Using the spin of an open shell in a 2-RDM bound: 6 electrons in 6 orbitals of BAs at 1.95 Å

BAs, with its nuclei 1.95 Å apart along z. We keep 6 electrons in 6 localized ROHF/def2-SVP orbitals of the triplet, and freeze the other 32. Filled in the mean field: 1 = σ(B–As), 2 = πx(B–As). Half filled: 3 = πy(B–As), 4 = sp(B). Empty: 5 = πx*(B–As), 6 = σ*(B–As).

H = Σ h_pq E_pq + ½ Σ (pq|rs)(E_pq E_rs − δ_qr E_ps), where E_pq = a_p†a_q + b_p†b_q, and a and b annihilate up and down electrons. Our bounds are for this finite model, defined by these rounded integrals, with h_pq = h_qp, (pq|rs) = (qp|rs) = (rs|pq) and all others zero. All energies are in millihartree.
h11 = −2486, h22 = −1867, h33 = −1868, h44 = −1905, h55 = −1816, h66 = −1705, h14 = 102, h16 = −140, h25 = −117, h46 = −16
(11|11) = 506, (11|22) = 349, (11|33) = 348, (11|44) = 367, (11|55) = 385, (11|66) = 432, (22|22) = 338, (22|33) = 309, (22|44) = 267, (22|55) = 313, (22|66) = 334, (33|33) = 344, (33|44) = 264, (33|55) = 290, (33|66) = 335, (44|44) = 485, (44|55) = 376, (44|66) = 333, (55|55) = 390, (55|66) = 353, (66|66) = 411
(12|12) = 42, (13|13) = 40, (14|14) = 50, (15|15) = 38, (16|16) = 80, (23|23) = 16, (24|24) = 10, (25|25) = 80, (26|26) = 18, (34|34) = 9, (35|35) = 8, (36|36) = 18, (45|45) = 36, (46|46) = 35, (56|56) = 25
(11|14) = −49, (11|16) = 68, (11|25) = 50, (11|46) = −9, (22|14) = −34, (22|25) = −20, (22|46) = 18, (33|14) = −36, (33|16) = −3, (33|25) = −17, (33|46) = 20, (44|14) = 51, (44|16) = 56, (44|25) = 85, (44|46) = −65, (55|14) = 12, (55|16) = 60, (55|25) = 60, (55|46) = −21, (66|14) = −42, (66|16) = 39, (66|25) = 17, (66|46) = 2
(12|15) = 27, (12|26) = −4, (12|45) = 19, (12|56) = 28, (13|34) = −1, (13|36) = −5, (14|16) = 13, (14|25) = 31, (14|46) = −25, (15|24) = 11, (15|26) = 15, (15|45) = 25, (15|56) = 22, (16|25) = 58, (16|46) = −32, (23|35) = −4, (24|26) = 6, (24|45) = 14, (24|56) = −1, (25|46) = −34, (26|45) = 2, (26|56) = 1, (34|36) = 6, (45|56) = 10

How cheaply can we narrow the window on the energy E of the lowest triplet, and how much comes from its spin alone? The variational 2-RDM (two-electron reduced density matrix) lower bound, or bootstrap, is a semidefinite program. Its unknowns are the one- and two-body moments (expectation values), and it minimizes ⟨H⟩ under conditions that the true state meets. The moments that it finds, the minimizer, need not be those of any state. They can be taken real, and averaged over spin rotations and the changes of orbitals' signs that leave H unchanged. For an open shell, averaging over rotations makes the program smaller but the bound weaker. We start with the sum rules ⟨N⟩ = 6, ⟨E_pq N⟩ = 6⟨E_pq⟩ and ⟨S²⟩ = 2, and with ⟨O†O⟩ ≥ 0 for every O that removes two electrons (the P condition), adds two (Q) or moves one (G). Our plan from the start is to take the state with Sz = S in place of the average over rotations. In the first step we compare that with some cheap conditions, and then we set a target for the gap. At each later step we try further conditions, going on to larger ones, up to a limit, if none gains much. We shortlist them by their results, and from that list keep the cheapest that meets the target, or else the cheapest that gains at least half as much as the best.

For orbital 1, say, α1 = a1†a1, β1 = b1†b1, α1′ = 1 − α1, n1 = E11, m1 = 2 − n1, q1 = n1 − 1, S1 is its spin, and z1, s1 and d1 project on zero, single and double occupation. A configuration lists the number of electrons in each orbital. The upper bound comes from a trial state, here the lowest triplet eigenvector, at −7644.331. Its main configurations, with their weights rounded down, are 221100 91.1%, 211110 3.0%, 201120 2.9%, 111111 1.0%, 111210 0.49%, 211011 0.34%. Numbers are computed in floating point unless they are called proved. Proved bounds are rounded outwards. Unproved energies and gains can be off by 1 in their last digit, as we round them so that they add up. Working uses the printed numbers, an expectation value given without working uses the unrounded moments, and a 0 may be a small number rounded.

Step 1. P, Q and G give −7659.453, which leaves a gap of 15.122. We show a few of the moments, rounded, in units of 10⁻³. We mostly pick ones that differ a lot from the trial state's, or that a test below depends on.
moment | meaning | trial state | minimizer
m2 | holes in πx(B–As) | 111 | 221
q4 | excess electrons in sp(B) | −1 | 47
s3 | πy(B–As) singly occupied | 1000 | 959
q3q4 | excess electrons in πy(B–As) times excess electrons in sp(B) | 0 | −24
q4n5 | excess electrons in sp(B) times electrons in πx*(B–As) | −1 | −39
S2·S3 | spin correlation of πx(B–As) and πy(B–As) | 5 | 33
E61² | a pair from σ(B–As) to σ*(B–As) | −108 | −175
Against the trial state, the minimizer changes the terms of H that move no electrons by +14.88. Among the others, it saves most on moving a pair from σ(B–As) to σ*(B–As) (−5.32), then an electron from sp(B) to σ*(B–As) (−3.80), then an electron from πx(B–As) to πx*(B–As) (−3.46).

In this step we search separately for inequalities that involve the total spin, and reserve up to two numbered tests for them, even if other kinds of test promise more. To find the other numbered tests, we scan thousands of simple inequalities at the minimizer, and pick a few that it breaks, favouring short ones with a large estimated gain. For contrast, we sometimes add one that it meets.

(1) While πy(B–As) holds one electron, the other orbitals have spin ½ or 3/2, to make 1 in all. Then S3·S = ½(S² + S3² − (S − S3)²) is 1 or −½. So S3·S ≤ s3.
⟨S3·S⟩ = ⟨¾ s3 + S1·S3 + S2·S3 + S3·S4 + S3·S5 + S3·S6⟩ = ¾(959) + 6 + 33 + 217 + 3 + 6 ≈ 984
⟨s3 − S3·S⟩ = 959 − 984 = −25, which is impossible. The trial state gives 4.1.

(2) An odd number of electrons in σ(B–As), πx*(B–As) and σ*(B–As) leaves a net spin. With Y = m1 − 2 q4 − n5 − n6 + 1 and T = S1 + S5 + S6, Y + 2Tz is odd, so its square is at least 1, and averaging over rotations gives 3Y² + 4T² ≥ 3.
⟨Y²⟩ = ⟨5 + 3 m1 − 4 q4 − n5 − n6 + 2 z1 − 4 s4 + 2 d5 + 2 d6 − 4 m1q4 − 2 m1n5 − 2 m1n6 + 4 q4n5 + 4 q4n6 + 2 n5n6⟩ = 5000 + 3(39) − 4(47) − 134 − 40 + 2(14) − 4(945) + 2(55) + 2(13) − 4(−7) − 2(61) − 2(59) + 4(−39) + 4(−13) + 2(39) = 797
⟨T²⟩ = ⟨¾ s1 + ¾ s5 + ¾ s6 + 2 S1·S5 + 2 S1·S6 + 2 S5·S6⟩ = ¾(10) + ¾(25) + ¾(15) + 2(4) + 2(−5) + 2(−7) = 21.5
⟨3Y² + 4T² − 3⟩ = 3(797) + 4(21.5) − 3000 = −523, which is impossible. The trial state gives 115. Mixing in 523/638 ≈ 82% of the trial state would repair it, so alone it can close at most that much of the gap.

(3) X = q3 + q4, the electrons in πy(B–As) and sp(B) less 2, takes integer values, so X² ≥ X.
⟨X⟩ = ⟨q3 + q4⟩ = 39 + 47 = 86
⟨X²⟩ = ⟨2 − s3 − s4 + 2 q3q4⟩ = 2000 − 959 − 945 + 2(−24) = 48
⟨½X(X − 1)⟩ = ½(48) − ½(86) = −19, which is impossible. The trial state gives 6.8.

Erdahl's T1 condition is ⟨O†O + OO†⟩ ≥ 0 for any sum O of products of three annihilators. The three-body terms cancel. T2 is like T1, but for products of a creator followed by two annihilators. Braces limit O to some orbitals. Three sets in braces give the orbitals for each of O's three factors. Doublet or quartet limits O to that spin. We can ask that a few orbitals have a positive reduced density matrix, with only the electron numbers and spins that the other orbitals can complete. Its higher moments are new unknowns, shared with any other condition on those orbitals.
A condition's cost is its number of Lagrange multipliers: one for an equation or inequality, and r(r + 1)/2 for each spin block with r rows, which makes 2034 for P, Q and G. Its least eigenvalue is that of its matrix at the current minimizer, in the moments' units, with a row for each distinct product of operators. Its gain is the rise in the bound when we add it and solve again. A density matrix has a row for each allowed state. Higher moments are chosen to make the least eigenvalue as large as possible, even where kept conditions share them.
Instead of averaging over rotations, we can take the member |ψ⟩ of the multiplet with Sz = S. Its up and down moments are then separate unknowns, the sum rules say that N↑ − 4, N↓ − 2 and S₊ = Σ a_p†b_p annihilate it, and each block has one change in Sz instead of one spin.
To search for good orbitals for a type of condition, we estimate the gains of many choices, solve with up to three of the most promising, and list the best. Other candidates may just take the orbitals of a numbered test. In all we solve with 16 conditions, and list 9.
condition | cost | least eigenvalue | gain
(1) alone | 1 | – | 0.375
(2) alone | 1 | – | 0.940
(1) for every choice of orbitals | 6 | – | 0.375
density matrix of {3,4} | 15 | −2.4 | 0.291
T1 on {1,4,5,6} | 220 | −21 | 2.642
density matrix of {1,4,5,6} | 813 | −0.51 | 6.693
quartet T2 on {1,2,4,5,6} | 1275 | −15 | 4.827
T2 on {1,5,6}†{1,2,4,5}{1,2,4,5} | 1347 | −12 | 2.443
P, Q and G for Sz = S | 5772 | – | 11.674
Taking Sz = S gains most in this table, but we put a low cap on the others' cost. Adding all of T1 instead would gain 10.634 at a cost of 2695. As planned, we take Sz = S from now on, and the gap falls to 3.448. We set a target of 0.4.

Step 2. The unit is now 10⁻⁴.
moment | meaning | trial state | minimizer
m2 | holes in πx(B–As) | 1111 | 1310
q4 | excess electrons in sp(B) | −9 | 44
α2 − β2 | spin density of πx(B–As) | 7 | 148
α4 − β4 | spin density of sp(B) | 9605 | 9449
E61² | a pair from σ(B–As) to σ*(B–As) | −1084 | −1389

The negative eigenvalues of the whole T1 matrix, over spin orbitals, add up to −809 in those units, with most weight on products of the orbitals 156 (11%), 126 (9%), 146 (8%) and 145 (7%). Those of T2 add up to −3492, led by 2†15 (4%), 5†16 (4%), 1†15 (4%) and 5†25 (4%).

(4) W = S1·S2 − 3 S1·S5 vanishes unless σ(B–As) has an unpaired electron. If only orbital 2 has one too, W ≥ −¾, and if only 5 has, W ≥ −¾. If both have, W is −½ in the quartet and ½ ± ½√13 in the doublets. So, rounding down, W ≥ −(11/8) s1.
⟨(11/8) s1 + S1·S2 − 3 S1·S5⟩ = (11/8)(180) + (−61) − 3(49) = 39.5, so it holds. The trial state gives 89.

Spin-resolved P, Q and G count only the part of O|ψ⟩ whose spin equals its Sz = M ≥ 0. With O′ = [S₊, O] and O″ = [S₊, O′], its squared norm is ⟨O†O⟩ − ⟨O′†O′⟩/(2M + 2) + ⟨O″†O″⟩/(2(2M + 2)(2M + 3)). The Brillouin conditions are ⟨[H, E_pq]⟩ = 0, which holds in any eigenstate.
We solve with 14 conditions, and list 10.
condition | cost | least eigenvalue | gain
(4) alone | 1 | – | 0.000
Brillouin conditions | 15 | – | 0.000
T2 on {1,3} | 116 | −1.8 | 0.004
density matrix of {1,4,6} | 205 | – | 0.603
T1 on {1,4,5,6} | 620 | −41 | 0.580
density matrices of {1,2,5}, {1,4,5}, {1,4,6} and {1,5,6} | 820 | – | 1.220
spin-resolved P | 906 | −3.9 | 0.030
spin-resolved Q | 906 | −8.2 | 0.096
T1 on {1,4}{5,6}{1,2,5,6} | 1002 | −48 | 1.036
spin-resolved G | 3960 | −17 | 0.309
Nothing comes from the Brillouin conditions, since P, Q and G are the same in any orbitals, so that no rotation of the minimizer can lower its energy. We keep the density matrices of {1,2,5}, {1,4,5}, {1,4,6} and {1,5,6}, and the gap falls to 2.228.

Step 3.
moment | meaning | trial state | minimizer
d6 | σ*(B–As) doubly occupied | 41 | 59
s3 | πy(B–As) singly occupied | 10000 | 9949
α2 − β2 | spin density of πx(B–As) | 7 | 94
α4 − β4 | spin density of sp(B) | 9605 | 9530
E61² | a pair from σ(B–As) to σ*(B–As) | −1084 | −1236

The negative eigenvalues of T1 add up to −450, led by 156 (10%), 126 (8%), 145 (8%) and 245 (8%). Those of T2 add up to −1881, led by 5†25 (5%), 5†16 (4%), 2†15 (4%) and 2†16 (4%).

(5) This tests the amplitude for moving an electron from σ(B–As) to σ*(B–As) with the T2 operators u = a6†b1b6, v = a5†b2b6, w = a4†b4b6 and x = a6†b1b4, writing (u,v) for ⟨u†v + vu†⟩.
(u,u) = ⟨β1α6′β6 + β1′α6β6′⟩ = ⟨β6 + β1′α6 − β1′β6 − α6β6⟩ = 108 + 79 − 100 − 59 = 28
(v,v) = ⟨β2α5′β6 + β2′α5β6′⟩ = ⟨β6 + β2′α5 − β2′β6 − α5β6⟩ = 108 + 534 − 34 − 56 = 552
(w,w) = ⟨α4′β4β6 + α4β4′β6′⟩ = ⟨α4 − α4β4 − α4β6 + β4β6⟩ = 9764 − 76 − 94 + 3 = 9597
(x,x) = ⟨β1β4α6′ + β1′β4′α6⟩ = ⟨β4 − β1′β4 + β1′α6 − β4α6⟩ = 234 − 67 + 79 − 32 = 214
(u,v) = ⟨−a6†b2†b1a5⟩ = 42
(u,w) = ⟨−a6†b4†b1a4⟩ = −390
(u,x) = ⟨b6†b4 − b6†b4β1′ − b6†b4α6⟩ = 75 − 58 − 22 = −5
(v,w) = ⟨−a5†b4†b2a4⟩ = 1119
(v,x) = 0
(w,x) = ⟨a6†b6†b1a4⟩ = 293
For O = 15u − 3v + w − x, (O,O) = 225(28) + 9(552) + 9597 + 214 − 90(42) + 30(−390) − 30(−5) − 6(1119) + 6(0) − 2(293) = −1551, which is impossible. The trial state gives 1503. So alone it can close at most 1551/3054 ≈ 51% of the gap.

T2′ extends T2 by letting each of its two squares add its own single annihilators, on any of the same orbitals, to O. A triangle inequality says that the probabilities of an occupation pattern on three spin orbitals and of its opposite have a nonnegative sum.
We solve with 23 conditions, and list 12. From a long list like this one we also drop some at random, but never the best of all.
condition | cost | least eigenvalue | gain
(5) alone | 1 | – | 0.033
(5) with any coefficients | 10 | −6.5 | 0.034
T1 on {2,5}{2,5}{1,4,6} | 252 | −26 | 0.319
T1 on {1,2,5,6} | 620 | −17 | 0.157
density matrices of {1,2,3}, {1,2,6}, {1,3,4} and {1,3,6} | 820 | – | 0.208
all triangle inequalities | 880 | −1.7 | 0.002
spin-resolved P | 906 | −3.7 | 0.010
spin-resolved Q | 906 | −3.8 | 0.048
T2′ on {1,2,6} | 1896 | −2.2 | 0.002
T2′ on {1,5,6}†{2,5}{2,4,5} | 1982 | −3.0 | 0.004
T1 on {1,2,4,5,6} | 2660 | −37 | 1.520
spin-resolved G | 3960 | −14 | 0.196
We keep T1 on {1,2,4,5,6}, and the gap falls to 0.708.

Step 4.
moment | meaning | trial state | minimizer
q3 | excess electrons in πy(B–As) | 0 | 26
s3 | πy(B–As) singly occupied | 10000 | 9959
α2 − β2 | spin density of πx(B–As) | 7 | 64
α3 − β3 | spin density of πy(B–As) | 9959 | 9909
E61E52 | electrons from σ(B–As) to σ*(B–As) and from πx(B–As) to πx*(B–As) | −1687 | −1760
Against the trial state, the minimizer changes the terms of H that move no electrons by +1.65. Among the others, it saves most on moving two electrons from σ(B–As) and πx(B–As) to πx*(B–As) and σ*(B–As) (−0.70), then two electrons from πx(B–As) and sp(B) to πx*(B–As) and σ*(B–As) (−0.38), then an electron from σ(B–As) to σ*(B–As) (−0.35).

The negative eigenvalues of T1 add up to −26, led by 136 (16%), 336 (10%), 146 (7%) and 166 (7%). Those of T2 add up to −292, led by 5†16 (6%), 5†25 (5%), 2†15 (5%) and 1†15 (4%).

We solve with 12 conditions, and list 9.
condition | cost | least eigenvalue | gain
density matrix of {1,2,4} | 205 | – | 0.001
T1 on {2,5}{2,5}{1,4,6} | 252 | 0.29 | 0.000
spin-resolved Q | 906 | −1.5 | 0.010
spin-resolved P | 906 | −0.03 | 0.000
T2 on {1,2,3} | 1422 | 7.3 | 0.000
T1 on {1,3,4,5,6} | 2660 | −2.5 | 0.006
spin-resolved G | 3960 | −3.5 | 0.039
all of T1 | 8610 | −4.2 | 0.043
T2′ on {1,2,4,5,6}†{1,2,4,5}{1,2,4,5} | 15450 | −16 | 0.199
The last addition has cut the gain of T1 on {2,5}{2,5}{1,4,6} from 0.319 to 0.000. We keep T2′ on {1,2,4,5,6}†{1,2,4,5}{1,2,4,5}, and the gap falls to 0.509.

Step 5.
moment | meaning | trial state | minimizer
q3 | excess electrons in πy(B–As) | 0 | 29
s3 | πy(B–As) singly occupied | 10000 | 9969
α2 − β2 | spin density of πx(B–As) | 7 | 64
α3 − β3 | spin density of πy(B–As) | 9959 | 9916
E61E52 | electrons from σ(B–As) to σ*(B–As) and from πx(B–As) to πx*(B–As) | −1687 | −1731

The negative eigenvalues of T1 add up to −20, led by 336 (16%), 136 (12%), 335 (10%) and 166 (8%). Those of T2 add up to −133, led by 1†16 (5%), 1†15 (5%), 5†16 (4%) and 6†16 (4%).

We solve with 12 conditions, and list 10.
condition | cost | least eigenvalue | gain
density matrix of {1,3,6} | 205 | – | 0.013
all triangle inequalities | 880 | −0.46 | 0.000
spin-resolved P | 906 | −0.08 | 0.001
spin-resolved Q | 906 | −1.3 | 0.006
spin-resolved G | 3960 | −1.1 | 0.022
T1 on {3,6}{1,2,3,4,5}{1,2,4,5,6} | 4694 | −2.9 | 0.014
T2 on {1,3,4,6} | 8432 | −3.9 | 0.008
all of T1 | 8610 | −4.0 | 0.034
T2′ on {1,2,3,4,5}†{1,5,6}{1,3,4,5,6} | 28476 | −12 | 0.137
T2′ on {1,2,4,5,6} | 36960 | −17 | 0.407
We keep T2′ on {1,2,3,4,5}†{1,5,6}{1,3,4,5,6}, and the gap falls to 0.372.

That meets the target. All three spin-resolved conditions, in place of our additions, would leave 3.062. Leaving out each addition in turn would lose 0.021, 0.189, 0.231 and 0.137. So the density matrices of {1,2,5}, {1,4,5}, {1,4,6} and {1,5,6}, the costliest that the target can spare, could now be dropped, which would save 820 and leave a gap of 0.393. For comparison, P, Q and G for Sz = S would leave 0.718 with all of T1 at a cost of 8610, or 0.071 with all of T2′ at a cost of 109632.

For the conditions that we kept, the Lagrange multipliers write H as a constant plus terms with nonnegative expectation values (a sum-of-squares certificate, too long to print). Rounding them and the trial state, checking in exact arithmetic and rounding the result outwards proves −7644.704 ≤ E ≤ −7644.331.
Evaluating the certificate in the trial state shows where the remaining gap is, rounded so as to add up: 0.008 in P, 0.011 in Q, 0.134 in G, 0.009 in the density matrices of {1,2,5}, {1,4,5}, {1,4,6} and {1,5,6}, 0.050 in T1 on {1,2,4,5,6}, 0.111 in T2′ on {1,2,4,5,6}†{1,2,4,5}{1,2,4,5} and 0.049 in T2′ on {1,2,3,4,5}†{1,5,6}{1,3,4,5,6}.